Raising a lower bound a few operators at a time: two empty orbitals and four lone pairs of thioacetaldehyde with its C2–S bond stretched to 3.20 Å

Thioacetaldehyde (C₂H₄S, SMILES CC=S, with its heavy atoms numbered from the left), with its C2–S bond stretched from 1.61 to 3.20 Å. Its heavy atoms lie in the xy plane. We keep 8 electrons in 6 localized RHF/6-31G* orbitals, and freeze the other 24. Filled in the mean field: 1 = s(S), 2 = sp(C2), 3 = p(S), 4 = pz(S). Empty: 5 = p′(S), 6 = pz(C2).

Let a_p and b_p remove an up and a down electron from orbital p, and E_pq = a_p†a_q + b_p†b_q. Then H = Σ h_pq E_pq + ½ Σ (pq|rs) (E_pq E_rs − δ_qr E_ps) is defined by these rounded integrals, with h_pq = h_qp and (pq|rs) = (qp|rs) = (rs|pq). Any others are set to zero. That can drop small repulsion integrals. With that and the rounding, this H is only a model of the active space. Energies are in millihartree.
h11 = −3450, h22 = −2234, h33 = −2864, h44 = −2864, h55 = −2866, h66 = −1798, h12 = −25, h13 = 1, h15 = 77, h23 = 1, h25 = 176, h46 = 31
(11|11) = 525, (11|22) = 203, (11|33) = 473, (11|44) = 473, (11|55) = 464, (11|66) = 161, (22|22) = 603, (22|33) = 196, (22|44) = 196, (22|55) = 243, (22|66) = 517, (33|33) = 468, (33|44) = 416, (33|55) = 409, (33|66) = 158, (44|44) = 467, (44|55) = 409, (44|66) = 158, (55|55) = 453, (55|66) = 194, (66|66) = 604
(12|12) = 4, (13|13) = 103, (14|14) = 103, (15|15) = 99, (25|25) = 36, (26|26) = 64, (34|34) = 26, (35|35) = 25, (45|45) = 25, (56|56) = 3
(11|12) = −2, (11|15) = 3, (11|25) = −56, (11|46) = −11, (22|12) = 4, (22|15) = −38, (22|25) = 91, (22|46) = 9, (33|15) = −2, (33|25) = −46, (33|46) = −9, (44|15) = −2, (44|25) = −46, (44|46) = −11, (55|15) = −6, (55|25) = −45, (55|46) = −7, (66|15) = −27, (66|25) = 86, (66|46) = 10
(12|15) = −19, (13|35) = −2, (14|16) = −4, (14|26) = 4, (14|45) = −2, (15|25) = −2, (23|35) = −5, (24|26) = 3, (24|45) = −5, (25|46) = 4, (26|56) = 14

E₀ is the lowest energy of this finite-basis H for 8 electrons with total spin 0. ⟨H⟩ is linear in the moments γ_pq = ⟨E_pq⟩ and Γ(pq|rs) = ⟨E_pq E_rs⟩ − δ_qr γ_ps, the spin-free one- and two-electron reduced density matrices (RDMs). As H is real, we can take the state to be real, with γ_pq = γ_qp and Γ(pq|rs) = Γ(rs|pq) = Γ(qp|sr). Minimizing ⟨H⟩ over all values of the moments that meet a chosen set of necessary conditions is a semidefinite program, and gives a lower bound (the variational 2-RDM method, or bootstrap).

Our operators are the excitations E_pq, the triplet excitations M_pq = √6 b_p†a_q, the singlet pairs S_pq = b_q a_p + b_p a_q, the triplet pairs T_pq = √6 a_q a_p, the hole pairs S† and T†, and c_p = √2 a_p and c†. The square roots only clear fractions. Averaging a state over all directions of its spin leaves γ and Γ unchanged, so we always do so, for trial states too. Then γ and Γ determine the averages of our operators' products. Normal ordering gives
⟨E_pq†E_rs⟩ = δ_pr γ_qs + Γ(qp|rs)
⟨M_pq†M_rs⟩ = 3δ_pr γ_qs − Γ(qp|rs) − 2Γ(qs|rp)
⟨S_pq†S_rs⟩ = Γ(pr|qs) + Γ(ps|qr)
⟨T_pq†T_rs⟩ = Γ(pr|qs) − Γ(ps|qr)
⟨c_p†c_q⟩ = γ_pq
For holes, replace γ_pq by 2δ_pq − γ_pq, and add 2δ_pq w_rs + 2δ_rs w_pq − δ_ps w_rq − δ_rq w_ps to each Γ(pq|rs), where w = δ − γ.

The N-representability conditions that we impose are:
- Sum rules, two for the number of electrons and one for the total spin: Σ γ_pp = 8, Σ_r Γ(pq|rr) = 7γ_pq and Σ_r Γ(pr|rq) = −2γ_pq.
- Box bounds: 0 ≤ γ_pp ≤ 2, 0 ≤ Γ(pp|qq) ≤ 4, and any other γ is within ±1 and Γ within ±2.
- ⟨A†A⟩ ≥ 0 for each single operator A above.
- The square O†O has ⟨O†O⟩ ≥ 0 for every real combination O of the operators in a chosen basis, so that their moment matrix ⟨A†B⟩ is positive semidefinite. It has a block for each type of operator, and the constant 1 counts as type E. Complete blocks give the P (S, T), Q (S†, T†) and G (E, M) conditions.

This H is small enough to diagonalize, so we do that first. To make a trial state, we take the main kets of the exact lowest state, and optimize and round their amplitudes. This trial state, which we don't normalize, gives an upper bound. In its kets, pq creates the singlet pair a_p†b_q† + a_q†b_p†, and pp creates a_p†b_p†.
ψ = 20|11 25 33 46⟩ − 11|11 22 33 46⟩ − 10|11 22 33 44⟩ + 10|11 26 33 45⟩ + 3|11 33 46 55⟩ + 2|11 25 33 44⟩ + |11 33 44 55⟩ + |11 33 44 66⟩ − |15 22 33 46⟩
Its energy is U ≈ −13442.018. The orbitals hold 2.00, 1.21, 2.00, 1.07, 0.79 and 0.93 electrons. By the gap we mean U minus the lower bound, and by a gain or loss a rise or fall of the lower bound. We also solve with complete blocks beforehand, and use that bound and E₀ to judge our progress and decide when to stop.

We start from 36 operators, and add 16 by a quick search that, after each solve, takes the candidate with the highest estimated gain per operator. That gives this basis:
Complete blocks: S, T
Block E: 1, E11, E12, E15, E22, E33, E52, E64, E66
Block S†: S11†, S15†, S22†, S25†, S33†, S44†, S55†
The bound is then −13648.0.

At each step we look for single operators or small groups that would rule out the current minimizer, and shortlist them, mainly by cheap estimates that use ψ. We try each candidate by solving again, and keep the one that raises the bound most per operator. Those that we show or work through are picked afterwards: the winner, and a sample that favours large gains and violations. Choices are made before rounding, and ties or very near ties are broken arbitrarily. Gains, losses and computed bounds follow from the rounded gaps, so a very small gain or loss shows as zero. Moments, matrix entries, weights and other diagnostics are each rounded from unrounded values, so they can disagree in the last digits, or show as zero when small. Numbers are computed in floating point unless they are called proved. Proved bounds are rounded outwards, and the windows between them come from the printed numbers. By the minimizer we mean the optimal moments, taken near their analytic centre if they aren't unique.

In tables, O combines the new operators, and perhaps some already in the basis, so that its square has a negative average at the minimizer.

Steps 1 to 7, showing only what we keep:
step | gap | add | O | ⟨O†O⟩ | in ψ | gain
1 | 206.0 | E25 | E15 − 0.7 E25 − 0.3 E22 | −0.55 | 0.48 | 109.7
2 | 96.3 | E46 | E12 − 0.7 E46 | −0.77 | 0.73 | 19.6
3 | 76.7 | E44 | E22 − 0.9 E44 + 0.6 E25 | −0.81 | 0.092 | 18.9
4 | 57.8 | S46† | S11† − 0.9 S46† | −2.5 | 1.2 | 5.5
5 | 52.3 | E14, E26, E62 | E14 + 0.8 E62 + 0.6 E26 | −4.0 | 0.18 | 19.5
6 | 32.8 | E16 | E14 − E16 | −1.3 | <0.01 | 4.5
7 | 28.31 | E21 | E66 − 0.9 E11 + 0.8 E22 − 0.5 E21 + 0.5 E46 + 0.2 E52 | −0.091 | 0.47 | 2.12

The dual solution is a certificate: it writes ⟨H⟩ as the bound plus nonnegative terms, such as weighted squares. A term's slack is its value in ψ, so the slacks add up to the gap and show where the bound, or ψ, falls short. In a tight certificate, an operator's square can therefore have a large weight only if the operator nearly annihilates ψ. A certificate's split into squares isn't unique, so squares that we quote in different places can come from different splits.

Step 8. The gap is 26.19. We try 30 candidates, and show 8.
Terms with most slack, taking at most one from each block: the square of E12 − 0.93 E15 + 0.52 E22 − 0.78 + … with weight 29 has 3.3; the square of T25† with weight 8.2 has 3.2.
add | O | ⟨O†O⟩ | in ψ | gain
E13 | E13 − 0.6 E12 + 0.5 E44 | −2.4 | 0.28 | 1.77
E31 | E31 − 0.9 E21 | −2.7 | 0.64 | 1.39
M11, M31 | M11 − 0.9 M31 | −4.8 | 0.01 | 0.05
S23† | S23† − 0.9 S22† − 0.6 S25† | −1.5 | 0.20 | 0.35
S35† | S15† − S35† | −1.7 | 0.01 | 2.27
T12†, T25† | T12† + T25† | −0.76 | 0.39 | 3.35
T15†, T25†, T35† | T35† − 0.8 T25† − 0.6 T15† | −5.5 | 0.25 | 3.03
c1†, c2†, c3† | c3† − 0.9 c1† − 0.6 c2† | −2.6 | 0.25 | 3.20
We keep S35†, which puts a singlet pair into p(S) and p′(S). Since S35† puts an electron into the nearly full p(S), it nearly annihilates ψ, and its square averages to about 0 there. The new certificate has S35† in the square of S35† − 0.26 S15† − 0.26 S25† − 0.12 S22† + …, with weight 3.9, and its cross terms with S35† supply all of the coefficient 2 of γ23 in ⟨H⟩.

Step 9. The gap is 23.92. We try 30 candidates, and show 8.
Slack in each block or other part of the certificate, leaving out any that rounds to zero: single operators 5.4, E 7.3, S 5.1, S† 3.0, T 3.1.
(a) The minimizer has γ22 = 1.45 (1.21 in ψ). For A = S22†, B = S46†, C = S66† and D = S55†,
⟨A†A⟩ = 4 − 4γ22 + 2Γ(22|22) = 0.21
⟨A†B⟩ = 2Γ(24|26) = −0.17, ⟨B†B⟩ = 2 − γ44 − γ66 + Γ(44|66) + Γ(46|64) = 1.07
⟨A†C⟩ = 2Γ(26|26) = −0.28, ⟨B†C⟩ = −2γ46 + 2Γ(46|66) = −0.86, ⟨C†C⟩ = 4 − 4γ66 + 2Γ(66|66) = 1.55
⟨A†D⟩ = 2Γ(25|25) = −0.51, ⟨B†D⟩ = 2Γ(45|65) = −0.27, ⟨C†D⟩ = 2Γ(56|56) = 0.10, ⟨D†D⟩ = 4 − 4γ55 + 2Γ(55|55) = 1.75
So O = A + 0.5B + 0.4C + 0.3D has ⟨O†O⟩ = −0.22, against 0.26 in ψ.
Adding S66† gains 0.84.
(b) The minimizer has γ22 = 1.45 (1.21 in ψ) and γ15 = −0.10 (0.03 in ψ; coefficient 154 in ⟨H⟩, counting every term with this moment). For A = T12† and B = T25†,
⟨A†A⟩ = 6 − 3γ11 − 3γ22 + Γ(11|22) − Γ(12|21) = 0
⟨A†B⟩ = 3γ15 + Γ(12|25) − Γ(15|22) = −0.40, ⟨B†B⟩ = 6 − 3γ22 − 3γ55 + Γ(22|55) − Γ(25|52) = 0
So O = A + B has ⟨O†O⟩ = −0.80, against 0.39 in ψ.
Adding T12† and T25† gains 3.61.
Gains from other candidates: E13 → 0.66; E32 → 0.00; E54 → 0.70; M14 and M34 → 0.00; S13† → 0.81; c1†, c2† and c3† → 0.99.
We keep T12† and T25†.

Step 10. The gap is 20.31. We try 30 candidates, and show 11.
(a) The minimizer has Γ(12|31) = 0.83 (0.00 in ψ; coefficient 0 in ⟨H⟩), γ22 = 1.47, γ23 = −0.34, γ33 = 1.85, Γ(12|21) = −1.46 and Γ(13|31) = −1.85. For O = E12 − E13,
⟨O†O⟩ = [γ22 + Γ(12|21)] + [γ33 + Γ(13|31)] − 2[γ23 + Γ(12|31)] = 0.01 + 0.00 − 0.98 = −0.97, against 0.01 in ψ.
Adding E13 gains 0.56.
(b) The minimizer has γ22 = 1.47 (1.21 in ψ). For A = S22†, B = S46†, C = S66† and D = S55†,
⟨A†A⟩ = 4 − 4γ22 + 2Γ(22|22) = 0.21
⟨A†B⟩ = 2Γ(24|26) = −0.13, ⟨B†B⟩ = 2 − γ44 − γ66 + Γ(44|66) + Γ(46|64) = 1.07
⟨A†C⟩ = 2Γ(26|26) = −0.31, ⟨B†C⟩ = −2γ46 + 2Γ(46|66) = −0.90, ⟨C†C⟩ = 4 − 4γ66 + 2Γ(66|66) = 1.67
⟨A†D⟩ = 2Γ(25|25) = −0.54, ⟨B†D⟩ = 2Γ(45|65) = −0.27, ⟨C†D⟩ = 2Γ(56|56) = 0.10, ⟨D†D⟩ = 4 − 4γ55 + 2Γ(55|55) = 1.78
So O = A + 0.5B + 0.4C + 0.3D has ⟨O†O⟩ = −0.21, against 0.26 in ψ.
Adding S66† gains 0.96.
Gains from other candidates: E24 → 0.41; E34 → 0.00; E43 → 0.00; E54 → 0.47; E56 → 0.87; M15 and M66 → 0.73; S12† → 0.51; S13† → 0.09; c1†, c2† and c3† → 0.75.
We keep S66†, which puts a singlet pair into pz(C2).

Step 11. The gap is 19.35. We try 31 candidates, and show 12.
Terms with most slack: the square of T26 − 0.69 T24 − 0.66 T56 + 0.54 T45 + … with weight 1.6 has 2.9; the square of T12† + 0.73 T25† with weight 12 has 2.4; the square of S35 − 0.93 S66 + 0.73 S15 + 0.73 S25 + … with weight 1.3 has 2.3.
(a) The minimizer has γ66 = 0.61 (0.93 in ψ), Γ(16|65) = −0.38 (−0.01 in ψ; coefficient 0 in ⟨H⟩), Γ(16|61) = −0.60 and Γ(56|65) = 0.02. For O = E16 + 0.5 E56,
⟨O†O⟩ = [γ66 + Γ(16|61)] + 0.25[γ66 + Γ(56|65)] + Γ(16|65) = 0.01 + 0.16 − 0.38 = −0.21, against 0.31 in ψ.
Adding E56 gains 0.88.
(b) The minimizer has γ13 = −0.46 (0.00 in ψ; coefficient 2 in ⟨H⟩), γ11 = 1.99, γ12 = 0.03, γ22 = 1.46, γ23 = −0.32 and γ33 = 1.85. For O = c1† − c3† + 0.3 c2†,
⟨O†O⟩ = [2 − γ11] + [2 − γ33] + 0.09[2 − γ22] + 2γ13 − 0.6γ12 + 0.6γ23 = 0.01 + 0.15 + 0.05 − 0.92 − 0.02 − 0.19 = −0.92, against 0.051 in ψ.
Adding c1†, c2† and c3† gains 0.69.
Gains from other candidates: E13 → 0.55; E13, E23 and E32 → 0.95; E13 and E32 → 0.58; M13 and M32 → 0.01; M33 and M46 → 0.26; S12† → 0.51; S23† → 0.24; T15† → 0.31; T35† → 0.02; T46† → 0.01.
We keep E56, which moves an electron from pz(C2) to p′(S). The new certificate has E56 in the square of E16 + 0.21 E26 − 0.16 E14 + 0.12 E56 + …, with weight 20.

Step 12. The gap is 18.47. We try 31 candidates, and show 8.
The minimizer has γ13 = −0.46 (0.00 in ψ; coefficient 2 in ⟨H⟩), γ11 = 1.99, γ33 = 1.86, Γ(11|33) = 3.71, Γ(13|31) = −1.86, Γ(13|33) = −0.19 and Γ(33|33) = 1.75. For O = S13† − 0.9 S33†,
⟨O†O⟩ = [2 − γ11 − γ33 + Γ(11|33) + Γ(13|31)] + 0.81[4 − 4γ33 + 2Γ(33|33)] − 1.8[2Γ(13|33) − 2γ13] = 0.00 + 0.05 − 0.97 = −0.92, against 0 in ψ.
Adding S13† gains 0.05. The new minimizer satisfies this square mainly by moving Γ(13|33) from −0.19 to −0.45.
Other candidates:
add | O | ⟨O†O⟩ | in ψ | gain
E13 | E13 + 0.7 E11 − 0.5 E33 | −0.89 | 0.16 | 0.53
E24 | E14 − 0.6 E24 | −0.27 | 0.47 | 0.56
E36 | E16 − 0.9 E36 | −0.42 | 0.001 | 0.00
E54 | E26 − 0.5 E54 | −0.34 | 0.092 | 0.42
M22, M46 | M46 − 0.4 M22 | −0.35 | 0.69 | 0.32
S12† | S12† + S33† | −2.2 | 0 | 0.42
T15† | T15† − T25† | −0.12 | 0.39 | 0.38
We keep E24, which moves an electron from pz(S) to sp(C2). The new certificate has E24 in the square of E26 + 0.14 E24 + 0.13 E62 + 0.1 E56 + …, with weight 19, and its cross terms with E24 supply 5.0 of the coefficient 6 of Γ(24|62) in ⟨H⟩.

Step 13. The gap is 17.91. We try 29 candidates, and show 12.
Slack by part: single operators 2.5, E 3.8, S 4.1, S† 2.3, T 2.5, T† 2.7.
(a) The minimizer has Γ(11|13) = −0.71 (0.00 in ψ; coefficient 0 in ⟨H⟩), γ13 = −0.47 (0.00 in ψ; coefficient 2 in ⟨H⟩), γ11 = 1.99, γ33 = 1.91, Γ(11|11) = 1.99, Γ(11|33) = 3.81, Γ(13|31) = −1.91, Γ(13|33) = −0.09 and Γ(33|33) = 1.84. For O = E13 + 0.7 E11 − 0.6 E33,
⟨O†O⟩ = [γ33 + Γ(13|31)] + 0.49[γ11 + Γ(11|11)] + 0.36[γ33 + Γ(33|33)] + 1.4[γ13 + Γ(11|13)] − 1.2Γ(13|33) − 0.84Γ(11|33) = 0.00 + 1.95 + 1.35 − 1.65 + 0.11 − 3.20 = −1.44, against 0.04 in ψ.
Adding E13 gains 0.54.
(b) The minimizer has Γ(13|23) = −1.03 (0.00 in ψ; coefficient 0 in ⟨H⟩), γ22 = 1.45, Γ(11|22) = 2.89 and Γ(12|21) = −1.45. For O = S12† + S33†,
⟨O†O⟩ = [2 − γ11 − γ22 + Γ(11|22) + Γ(12|21)] + [4 − 4γ33 + 2Γ(33|33)] + 4Γ(13|23) = 0.00 + 0.04 − 4.12 = −4.08, against 0 in ψ.
Adding S12† gains 0.39.
(c) The minimizer has Γ(22|33) = 2.82 and Γ(23|32) = −1.30. For O = M13 − M32,
⟨O†O⟩ = [3γ33 − 2Γ(11|33) − Γ(13|31)] + [3γ22 − 2Γ(22|33) − Γ(23|32)] + 6Γ(13|23) = 0.02 + 0.01 − 6.18 = −6.15, against 0.01 in ψ.
Adding M13 and M32 gains 0.00. The new minimizer satisfies this square mainly by moving Γ(13|23) from −1.03 to −0.01.
Gains from other candidates: E23 → 0.00; E31 → 0.10; E34 → 0.00; E35 → 0.00; E42 → 0.00; S13† → 0.01; T13† → 0.00; T15† → 0.35; c1†, c2† and c3† → 0.92.
We keep E13, which moves an electron from p(S) to s(S). Since E13 puts an electron into the nearly full s(S), it nearly annihilates ψ, and its square averages to only 0.0025 there. The new certificate has E13 in the square of E13 + 0.018, with weight 53, and its cross terms with E13 supply 1.9 of the coefficient 2 of γ13 in ⟨H⟩.

Step 14. The gap is 17.37. We try 48 candidates.
As a check, we then solve for each operator not yet in block E, with these gains: E23 → 0.00; E31 → 0.47; E32 → 0.13; E34 → 0.00; E35 → 0.02; E36 → 0.00; E41 → 0.06; E42 → 0.00; E43 → 0.00; E45 → 0.16; E51 → 0.28; E53 → 0.00; E54 → 0.22; E55 → 0.00; E61 → 0.04; E63 → 0.00; E65 → 0.00.
And for each not yet in block S†: S12† → 0.34; S13† → 0.01; S14† → 0.00; S16† → 0.00; S23† → 0.20; S24† → 0.00; S26† → 0.00; S34† → 0.00; S36† → 0.00; S45† → 0.00; S56† → 0.00.
And for each not yet in block T†: T13† → 0.00; T14† → 0.00; T15† → 0.32; T16† → 0.00; T23† → 0.00; T24† → 0.00; T26† → 0.00; T34† → 0.00; T35† → 0.47; T36† → 0.00; T45† → 0.00; T46† → 0.00; T56† → 0.00.
The best of these is also the best of our candidates. We keep T35†, which puts a triplet pair into p(S) and p′(S).

Step 15. The gap is 16.90. We try 47 candidates, and show 5.
Gains from some candidates: E42 → 0.05; M13 and M32 → 0.00; M32 and M46 → 0.00; S12† → 0.33; T15† → 0.35.
A larger group can help where its members can't. So when progress is slow, we may also add many of a block's operators at once, and repeatedly drop those that the certificate needs least. Of the groups along the way that are small enough for one step (never over 14) and keep over 15% of the gain that the pruning starts with, we take the one that gains most per operator. Blocks that are hardly violated or lack fewer than four operators are left out. A dash means that the operators added gain too little to be worth pruning, or that pruning left no such group.
block | lowest eigenvalue if complete | missing operators | gain from all | group left by pruning | its gain | per operator
E | −1.0 | 17 | 2.19 | E42, E45, E51, E54, E55, E65 | 1.45 | 0.24
M | −3.0 | 36 | 2.84 | M11, M12, M15, M21, M22, M25, M35, M46, M51, M55, M66 | 1.21 | 0.11
S† | −2.0 | 11 | 2.84 | S24†, S26† | 0.84 | 0.42
T† | −0.66 | 12 | 1.60 | T14†, T15†, T16†, T23†, T24†, T26†, T34†, T36†, T45†, T56† | 1.52 | 0.15
c† | −0.025 | 6 | 0.03 | – | – | –
We keep S24† and S26†.

Step 16. The gap is 16.06. We try 48 candidates, and show 13.
(a) The minimizer has Γ(26|54) = 0.19 (0.00 in ψ; coefficient 0 in ⟨H⟩), γ66 = 0.61 (0.93 in ψ), γ55 = 0.59 (0.79 in ψ), Γ(26|62) = −0.58 and Γ(45|54) = −0.59. For O = E45 − 0.9 E26,
⟨O†O⟩ = [γ55 + Γ(45|54)] + 0.81[γ66 + Γ(26|62)] − 1.8Γ(26|54) = 0.00 + 0.02 − 0.34 = −0.32, against 0.023 in ψ.
Adding E45 gains 0.28.
(b) The minimizer has γ22 = 1.46 (1.21 in ψ) and Γ(11|55) = 1.16 (1.59 in ψ). For A = T15† and B = T25†,
⟨A†A⟩ = 6 − 3γ11 − 3γ55 + Γ(11|55) − Γ(15|51) = 0
⟨A†B⟩ = −3γ12 + Γ(12|55) − Γ(15|52) = 0.061, ⟨B†B⟩ = 6 − 3γ22 − 3γ55 + Γ(22|55) − Γ(25|52) = 0.00
So O = A − B has ⟨O†O⟩ = −0.12, against 0.39 in ψ.
Adding T15† gains 0.36.
(c) The minimizer has Γ(13|23) = −0.22 (0.00 in ψ; coefficient 0 in ⟨H⟩), γ22 = 1.46 (1.21 in ψ), Γ(12|21) = −1.46 (−1.20 in ψ; coefficient 4 in ⟨H⟩), γ11 = 1.99, γ33 = 1.93, Γ(11|22) = 2.91 and Γ(33|33) = 1.92. For O = S12† + 0.9 S33†,
⟨O†O⟩ = [2 − γ11 − γ22 + Γ(11|22) + Γ(12|21)] + 0.81[4 − 4γ33 + 2Γ(33|33)] + 3.6Γ(13|23) = 0.00 + 0.10 − 0.79 = −0.69, against 0 in ψ.
Adding S12† gains 0.37.
Gains from other candidates: E34 → 0.00; E42 → 0.00; M13 and M33 → 0.01; M25 and M35 → 0.09; M26, M45 and M54 → 0.23; M46 and M52 → 0.19; S36† → 0.03; S45† → 0.19; T13† → 0.00; T23† → 0.02.
We keep S12†, which puts a singlet pair into s(S) and sp(C2).

Step 17. The gap is 15.69. We try 48 candidates, and show 6.
Gains from some candidates: E42 → 0.24; M25, M35 and M64 → 0.10; S23† → 0.00; S45† → 0.20; T23† → 0.02; T46† → 0.25.
We again try pruning whole blocks.
block | lowest eigenvalue if complete | missing operators | gain from all | group left by pruning | its gain | per operator
E | −0.34 | 17 | 1.83 | E23, E35, E42, E45, E51, E53, E54, E55, E65 | 1.60 | 0.18
M | −0.88 | 36 | 2.58 | M11, M12, M15, M21, M25, M26, M35, M45, M46, M52, M54, M55, M62, M66 | 1.35 | 0.10
S† | −0.28 | 8 | 1.63 | S45†, S56† | 0.53 | 0.27
T† | −0.37 | 12 | 1.04 | T16†, T24†, T26†, T45†, T46†, T56† | 0.59 | 0.10
c† | −0.043 | 6 | 0.08 | – | – | –
We keep S45† and S56†.

Step 18. The gap is 15.16. We try 48 candidates, and show 6.
Gains from some candidates: E42 → 0.22; M46 and M52 → 0.19; S16† → 0.15; T23† → 0.03; T34† and T36† → 0.01; T46† → 0.21.
We again try pruning whole blocks.
block | lowest eigenvalue if complete | missing operators | gain from all | group left by pruning | its gain | per operator
E | −0.38 | 17 | 1.52 | E23, E32, E35, E42, E51, E55 | 0.91 | 0.15
M | −0.86 | 36 | 2.39 | M14, M16, M24, M25, M26, M35, M42, M45, M46, M52, M56, M62 | 1.13 | 0.094
S† | −0.32 | 6 | 1.10 | S13†, S14†, S16†, S23†, S34† | 0.95 | 0.19
T† | −0.39 | 12 | 0.98 | T13†, T14†, T15†, T16†, T23†, T24†, T26†, T34†, T36†, T45†, T46†, T56† | 0.98 | 0.082
c† | −0.049 | 6 | 0.09 | – | – | –
We keep E42, which moves an electron from sp(C2) to pz(S).

Step 19. The gap is 14.94. We try 48 candidates, and show 12.
(a) The minimizer has Γ(23|32) = −1.45 (−1.21 in ψ; coefficient 0 in ⟨H⟩), Γ(12|23) = 0.12 (0.00 in ψ; coefficient 0 in ⟨H⟩), Γ(12|21) = −1.45 (−1.20 in ψ; coefficient 4 in ⟨H⟩) and γ22 = 1.45. For O = E12 − E32,
⟨O†O⟩ = [γ22 + Γ(12|21)] + [γ22 + Γ(23|32)] − 2Γ(12|23) = 0.00 + 0.00 − 0.24 = −0.24, against 0.003 in ψ.
Adding E32 gains 0.22.
(b) The minimizer has γ23 = −0.16 (0.00 in ψ; coefficient 2 in ⟨H⟩), γ33 = 1.94, Γ(22|22) = 0.99, Γ(22|23) = −0.02 and Γ(22|33) = 2.84. For O = S23† − 0.7 S22†,
⟨O†O⟩ = [2 − γ22 − γ33 + Γ(22|33) + Γ(23|32)] + 0.49[4 − 4γ22 + 2Γ(22|22)] − 1.4[2Γ(22|23) − 2γ23] = 0.00 + 0.09 − 0.39 = −0.30, against 0.025 in ψ.
Adding S23† gains 0.22.
Gains from other candidates: E23 → 0.05; E34 → 0.00; E45 → 0.14; E53 → 0.00; M24, M54 and M65 → 0.04; M46 and M52 → 0.19; S16† → 0.16; T15† → 0.07; T23† → 0.04; T46† → 0.03.
We keep E32, which moves an electron from sp(C2) to p(S).

Step 20. The gap is 14.72. We try 48 candidates, and show 11.
(a) The minimizer has Γ(33|55) = 1.09 (1.59 in ψ) and γ22 = 1.44 (1.21 in ψ). For A = S35† and B = S23†,
⟨A†A⟩ = 2 − γ33 − γ55 + Γ(33|55) + Γ(35|53) = 0.00
⟨A†B⟩ = −γ25 + Γ(23|35) + Γ(25|33) = 0.14, ⟨B†B⟩ = 2 − γ22 − γ33 + Γ(22|33) + Γ(23|32) = 0.03
So O = A − 0.9B has ⟨O†O⟩ = −0.23, against 0 in ψ.
Adding S23† gains 0.34.
(b) The minimizer has Γ(11|66) = 1.27 (1.86 in ψ) and γ44 = 1.41 (1.07 in ψ). For A = S16†, B = S45† and C = S56†,
⟨A†A⟩ = 2 − γ11 − γ66 + Γ(11|66) + Γ(16|61) = 0
⟨A†B⟩ = Γ(14|65) + Γ(15|64) = −0.053, ⟨B†B⟩ = 2 − γ44 − γ55 + Γ(44|55) + Γ(45|54) = 0.08
⟨A†C⟩ = −γ15 + Γ(15|66) + Γ(16|65) = −0.03, ⟨B†C⟩ = −γ46 + Γ(45|56) + Γ(46|55) = −0.33, ⟨C†C⟩ = 2 − γ55 − γ66 + Γ(55|66) + Γ(56|65) = 1.37
So O = A + B + 0.2C has ⟨O†O⟩ = −0.12, against 0.15 in ψ.
Adding S16† gains 0.15.
Gains from other candidates: E45 → 0.18; M11 and M31 → 0.05; M12 and M32 → 0.04; M14 and M16 → 0.15; M15 and M33 → 0.00; M36 and M42 → 0.00; S34† → 0.00; T15† → 0.08; T46† → 0.03.
We keep S23†, which puts a singlet pair into sp(C2) and p(S). The new certificate has S23† in the square of S35† − 0.63 S12† − 0.42 S23† + 0.11 S33† + …, with weight 3.4, and its cross terms with S23† supply −2.8 of the coefficient −10 of Γ(23|35) in ⟨H⟩.

With 25 operators added, the bound is −13456.40 and the gap is 14.38. We stop here, after trying two more steps and undoing them, because they gain little per operator. The first one's best candidate, S16†, would gain only 0.16. Adding many operators at once and pruning them gives no better small group.

Gains from completing one block: E → 0.81; M → 1.84; S† → 0.50; T† → 0.59.
Completing every block, which gives all of P, Q and G, would leave a gap of 11.09. Adding the T1 and T2 conditions as well, ⟨O†O + OO†⟩ ≥ 0 for every cubic O, would leave 3.96.

Call an orbital full if it holds over 1.5 electrons in ψ, empty if under 0.5, and otherwise half-full. This is what the bound loses when a whole class of operators is taken out of the basis, leaving aside the constant and any linear operators:
block | takes electrons from | puts them into | operators | loss
E | full | full | 3 | 19.4
E | half-full | full | 5 | 92.9
E | full | half-full | 1 | 1.71
E | half-full | half-full | 12 | 618
S | full, full | – | 3 | 0.01
S | full, half-full | – | 8 | 0.13
S | half-full, half-full | – | 10 | 15.6
S† | – | full, full | 2 | 349
S† | – | full, half-full | 4 | 4.62
S† | – | half-full, half-full | 10 | 302
T | full, half-full | – | 8 | 0.00
T | full, full | – | 1 | 0.00
T | half-full, half-full | – | 6 | 0.91
T† | – | full, half-full | 2 | 3.05
T† | – | half-full, half-full | 1 | 2.98

The sum-of-squares certificate for the conditions that we chose, rounded to rational numbers and verified in exact arithmetic, proves E₀ ≥ −13456.40. These are some of its main squares:
weight | operator | slack
254 | E22 + 0.83 E66 + 0.41 E25 − 1.64 + … | 1.7
153 | S11† + 0.17 S33† + 0.17 S44† + 0.16 S55† + … | 1.2
76 | S66 + 0.17 S22 + 0.09 S25 + 0.04 S46 + … | 0.3
54 | S26 + 0.29 S56 − 0.06 S24 − 0.05 S16 + … | 0.6
14 | S22† + 0.24 S55† + 0.2 S66† + 0.07 S46† + … | 0.1
7.8 | S45† − 0.19 S24† + 0.12 S56† | 0.3
To see why E66 and the constant go together, note that E66|11 25 33 46⟩ = |11 25 33 46⟩. So this ket of ψ is annihilated by E66 − 1. Its square averages to 0.070 in ψ, against 0.93 for E66 alone.
Note that S22†|11 33 46 55⟩ = S55†|11 22 33 46⟩. These kets have amplitudes 3 and −11 in ψ, so they cancel in S22† + 0.27 S55†. Its square averages to 0.010 in ψ, against 0.051 for S22† alone.

With the trial state, we have proved −13456.40 ≤ E₀ ≤ −13442.01, a window of 14.39. Our earlier diagonalization gave E₀ ≈ −13444.67, so the lower bound is off by 11.73 and the upper by 2.66.